The low levels of He₆H₈¹⁹⁺ as an octahedron with a larger concentric cube

Nuclei 1–6 (charge 2) are 0.64 from the origin along ±x, ±y and ±z; nuclei 7–14 (charge 1) are 0.96 from the origin along (±1,±1,±1). They are held fixed. An electron in ℝ³, at distances r₁, …, r₁₄ from them, has H = −½Δ − 2/r₁ − … − 2/r₆ − 1/r₇ − … − 1/r₁₄ in atomic units. Which levels lie below −13.005, and in what order?

Bounds are rounded outwards (lower ones down, upper ones up). Gaps come from the printed bounds.

The point group Oh makes the sites within {1–6} and {7–14} equivalent. Its 10 symmetry sectors are named here by a function that belongs to each, about the centroid, (s) being the invariant one; (x²−y²) is 2-fold, and (x,y,z) and (xy) are 3-fold. The second level of (s) is called 2(s). One s orbital on each of the 14 sites spans 2×(s), 2×(x,y,z), (xy), (x²−y²) and (xyz).

The table gives the distances Rᵢⱼ and, from their unrounded values, the potential of the other charges Zⱼ and ⟨H⟩ (rounded up) in each nucleus's own 1s orbital.
site | to 1–6 | to 7–14 | Σ Zⱼ/Rᵢⱼ | 1s energy
1 | 0.905 (×4), 1.28 | 0.789 (×4), 1.43 (×4) | 18.3 | −18.9
7 | 0.789 (×3), 1.43 (×3) | 1.11 (×3), 1.57 (×3), 1.92 | 17.0 | −13.1

By Birman–Schwinger, the levels below −(5.1)²/2 are as many as the eigenvalues above 5.1 of Σ ZᵢPᵢₙ/n, where Zᵢ is site i's charge and Pᵢₙ projects on its shell n of Sturmians (hydrogen orbitals with exponent 5.1) in the inner product of −½Δ + 13.005. Past shell N, replacing 1/n by 0 can only lower that count, and by 1/(N+1) only raise it. The larger count is finite once 20/(N+1) < 5.1, from N = 3 on. Interval arithmetic gives these numbers of levels in each sector, and of states in all:
N | (s) | (x,y,z) | (xy) | (x²−y²) | others | states | time
2 | ≥0 | ≥0 | ≥0 | ≥0 | ≥0 | ≥0 | 20 ms
3 | 1–7 | 0–10 | 0–6 | 0–6 | 0–11 | 1–93 | 70 ms
4 | 1–3 | 1–2 | 0–1 | 0–1 | 0–1 | 4–15 | 80 ms
6 | 2 | 1 | 1 | 1 | 0 | 10 | 0.1 s
So exactly 10 states, not counting spin, lie below −13.005.

Moving the exponent from 5.1 until a count changes encloses each level E.
level | N=4 (0.1 s) | N=8 (0.3 s) | N=14 (4.0 s) | functions | last gap/(−E)
1(s) | [−23.3, −20.5] | [−22.921, −22.854] | [−22.903, −22.891] | 409 | 0.05%
2(s) | [−15.3, −10.3] | [−14.515, −14.453] | [−14.5054, −14.5016] | 409 | 0.03%
1(x,y,z) | [−19.9, −15.1] | [−19.10, −18.98] | [−19.062, −19.042] | 996 | 0.1%
1(xy) | [−15.6, −9.4] | [−14.518, −14.442] | [−14.5049, −14.4983] | 936 | 0.05%
1(x²−y²) | [−17.5, −9.7] | [−15.62, −15.36] | [−15.545, −15.506] | 643 | 0.3%
Of 9 pairs of levels in different sectors, these columns order 3, 8 and 8. N = 14 proves 1(s) < 1(x,y,z) < 1(x²−y²) < (2(s), 1(xy), overlapping).

The first excitation, to 1(x,y,z), costs between 3.82 and 3.87.

With all lengths times 0.5, N = 14 gives 1(s) in [−40.6920, −40.6834], 1(x,y,z) in [−29.673, −29.661], 1(x²−y²) in [−19.827, −19.813], 2(s) in [−20.9631, −20.9599] and 1(xy) in [−19.5494, −19.5450]. So on the way 1(x²−y²) crosses 2(s).